Delsarte–Yudin and Cohn–Woo three-point bounds for 17 particles on the sphere S² with the Riesz repulsion 1/r²

N = 17 classical particles lie on the unit sphere in ℝ³, and r is the chord between two. The energy E sums 1/r² over all 136 pairs, and E₀ is its minimum.

Bounds are rounded outwards (lower ones down, upper ones up) after allowing for numerical error, which can move even a round value. The percentages that pairs and triples leave or close come from the printed bounds.

With t = x·y = 1 − r²/2, a pair has f(t) = 1/(2 − 2t). The zonal polynomials of S² are P₁ = t, P₂ = (3t² − 1)/2, P₃ = (5t³ − 3t)/2, P₄ = (35t⁴ − 30t² + 3)/8, P₅ = (63t⁵ − 70t³ + 15t)/8, P₆ = (231t⁶ − 315t⁴ + 105t² − 5)/16, … By the addition theorem, each structure factor S_k = 1 + (2/17) Σ_pairs P_k(t) is a sum of squares. For h = Σ c_k P_k,
E = 144.5 c₀ − 8.5 h(1) + Σ_pairs (f − h) + 8.5 Σ_(k≥1) c_k S_k,
so E₀ ≥ 144.5 c₀ − 8.5 h(1) if h ≤ f and c₁, c₂, … ≥ 0.

Where should h touch f? The uniform moments are ⟨t^j⟩ = 0, 1/3, 0, 1/5, 0, 1/7, 0, … If S₁ to S_m vanished, a particle's 16 partners would have Σ t^j = 17⟨t^j⟩ − 1 = −1, 14/3, −1, 12/5, −1, 10/7, −1, … up to j = m. Rule m, the Gauss or Radau quadrature for these sums, puts w partners at each root t of a polynomial. As f's derivatives are nonnegative, its Hermite interpolant there is an h ≤ f. Each has c_k ≥ 0, and proves E₀ ≥ 8.5 Σ w f. The last column is the rule's own 1 + Σ w P_(m+1)(t), which no real configuration can make negative. All entries are calculated from the unrounded t and w.
m | polynomial | t (w) | f(t) | lower bound | S_(m+1)
1 | 16t + 1 | −1/16 (16) | 0.4706 | 63.9 | −6.9
2 | (t + 1)(45t − 11) | −1 (3.95), 0.244 (12.05) | 0.2500, 0.6618 | 76.1 | −6.9
3 | 39t² + 6t − 11 | −0.614 (7.78), 0.460 (8.22) | 0.3099, 0.9254 | 85.12 | −4.1
4 | (t + 1)(55t² − 10t − 11) | −1 (1.68), −0.365 (7.84), 0.547 (6.48) | 0.2500, 0.3662, 1.104 | 88.79 | −3.2
5 | 40t³ + 15t² − 18t − 3 | −0.814 (3.91), −0.155 (6.68), 0.594 (5.41) | 0.2756, 0.4329, 1.233 | 90.458 | −0.70
6 | (t + 1)(175t³ + 45t² − 75t − 9) | −1 (0.53), −0.742 (3.92), −0.116 (6.28), 3/5 (5.27) | 0.2500, 0.2871, 0.4482, 1.250 | 90.614 | 3.6
At m = 7, 35t⁴ + 140t³ + 30t² − 60t − 9 has a root outside (−1, 1). Rule 6 has S₈ = 4.5, S₉ = −2.5, S₁₀ = 0.65, S₁₁ = 0.44, S₁₂ = 0.89. Imposing S_k ≥ 0 up to k = 22 gives 90.682.

For an explicit h of degree 5, round the nodes to −0.8, −0.8, −0.2, −0.2, 0.6, 0.6 (doubled where h is tangent). Calculated unrounded and shown to 5 decimals, f's divided differences are
order 0: 0.27778, 0.27778, 0.41667, 0.41667, 1.25, 1.25
order 1: 0.15432, 0.23148, 0.34722, 1.04167, 3.125
order 2: 0.1286, 0.1929, 0.86806, 2.60417
order 3: 0.10717, 0.48225, 2.17014
order 4: 0.26792, 1.20563
order 5: 0.6698
h = 0.27778 + 0.15432(t + 0.8) + 0.1286(t + 0.8)² + 0.10717(t + 0.8)²(t + 0.2) + 0.26792(t + 0.8)²(t + 0.2)² + 0.6698(t + 0.8)²(t + 0.2)²(t − 0.6)
= 0.49383 + 0.43724t + 0.35901t² + 0.72338t³ + 1.20563t⁴ + 0.6698t⁵
= 0.85462 + 1.15833 P₁ + 0.92827 P₂ + 0.58704 P₃ + 0.27557 P₄ + 0.08505 P₅.
Here f − h = (t + 0.8)²(t + 0.2)²(t − 0.6)² f⁽⁶⁾(ξ)/720 ≥ 0, h(1) = 3.8889 and E₀ ≥ 90.43.

Could real particles follow rule 6? Call its shells A, B, C, D. The polynomials ℓ_a = Σ ℓ_ak P_k that are 1 on shell a and 0 on the others are −0.0938 − 0.4688 P₁ − 0.4688 P₂ − 1.0938 P₃, 0.4723 + 0.213 P₁ + 1.5837 P₂ + 1.843 P₃, 0.1626 − 0.7487 P₁ − 1.921 P₂ − 1.0097 P₃, 0.4588 + 1.0045 P₁ + 0.8061 P₂ + 0.2604 P₃. Sums of their products would be uniform averages, so a pair in shell c, at t, would carry 17 Σ ℓ_ak ℓ_bk P_k(t)/n_k − ℓ_a(1)δ_bc − ℓ_b(1)δ_ac triangles with the other sides a and b, where n_k = 1, 3, 5, 7 counts harmonics. The table uses the unrounded t and ℓ, and takes each triangle on one of its sides.
ab on c | Gram determinant | count
AA on A | −4 | 0.996
AB on A | −3.033 | −1.928
AC on A | −1.245 | 1.649
AD on A | −0.16 | −1.186
BB on A | −2.2 | 3.814
BC on A | −0.735 | −3.615
BD on A | −0.02 | 5.646
CC on A | −0.053 | 7.344
CD on A | −0.235 | 0.904
DD on A | −1.44 | −0.094
BB on B | −1.465 | −1.086
BC on B | −0.24 | 1.713
BD on B | 0.2 | 1.773
CC on B | 0.404 | 2.4
CD on B | 0.18 | 2.659
DD on B | −0.804 | 0.072
CC on C | 0.957 | 1.514
CD on C | 0.629 | 1.65
DD on C | 0.183 | 1.886
DD on D | 0.352 | 1.979
The count is negative for AB on A, AD on A, BC on A, DD on A and BB on B. The count is positive, although a negative determinant forbids the triangle, for AA on A, AC on A, BB on A, BD on A, CC on A, CD on A, BC on B and DD on B.

For three distinct particles x, y, z let u = x·y, v = x·z, p = y·z − uv and q = (1 − u²)(1 − v²). The zonal polynomials of the azimuths about x become Q₀ = 1, Q₁ = p, Q₂ = 2p² − q, Q₃ = 4p³ − 3pq, Q₄ = 8p⁴ − 8p²q + q², Q₅ = 16p⁵ − 20p³q + 5pq², … Averaged over triples, M_k[i, j] = 15⟨u^i v^j Q_k⟩ + ⟨u^(i+j) (1 − u²)^k⟩ is positive semidefinite, by the same addition theorem, and the Gram determinant requires q ≥ p². A semidefinite program adds this up to total degree D, and interval arithmetic verifies its bound.
D | moments | nearest shells t (w) with w > 0.06, uncertified | lower bound | seconds
12 | 101 | …, −0.55 (0.3), −0.23 (3.8), 0.01 (2.8), 0.58 (2.4), 0.62 (2.8) | 90.722 | 1.1
14 | 146 | …, −0.24 (3), −0.02 (3.1), 0.37 (0.4), 0.58 (3.1), 0.64 (1.9) | 90.844 | 2.8
16 | 203 | …, −0.22 (3.2), −0.01 (2.9), 0.48 (1), 0.61 (3.9), 0.67 (0.5) | 90.882 | 10

The best of 1000 numerical descents has, numerically, the point group D5h, 3 kinds of site (10 + 5 + 2) and the Delaunay coordinations 5 (×12), 6 (×5). Its pairs lie at t = −1 (×1), −0.881 (×10), −0.809 (×5), −0.791 (×10), −0.612 (×10), −0.244 (×20), −0.181 (×10), −0.132 (×10), 0 (×10), 0.251 (×5), 0.309 (×5), 0.568 (×10), 0.612 (×10), 0.640 (×20), where f = 0.2500, 0.2659, 0.2764, 0.2792, 0.3102, 0.4018, 0.4234, 0.4417, 0.5000, 0.6679, 0.7236, 1.156, 1.288, 1.389 (at the unrounded t). Its verified energy gives 90.882 ≤ E₀ ≤ 91.048. Pairs alone leave 0.40% of the upper bound. Triples close 10.9% of that at D = 12, 44.3% at D = 14 and 54.6% at D = 16, leaving 0.18%.

At D = 14 the gain over pairs (uncertified) falls to 6% without M₁, 54% without M₂, 56% without M₃, 85% without M₄ and 78% without M₅. It stays above 95% without any one of q ≥ p² and M₀. These tests don't cover the other constraints. At D = 16, S₁ to S₁₀ are 0, 0.00068, 0.0011, 0.0017, 0.0018, 0.20, 4.1, 2.0, 0.19, 0.094 in the relaxed optimum (where 0 means under 10⁻⁴) and 0, 0.00077, 0, 0.0047, 0.10, 0.20, 3.8, 2.0, 0.00037, 0.86 in the trial. On the trial, the certificate's slack comes from penalized triangles (47%), M₄ (25%), M₂ (8%), M₀ (7%) and smaller terms (13%). No pair's slack can exceed the gap, so interval bounds on it show that a ground state has every r ≥ 0.49.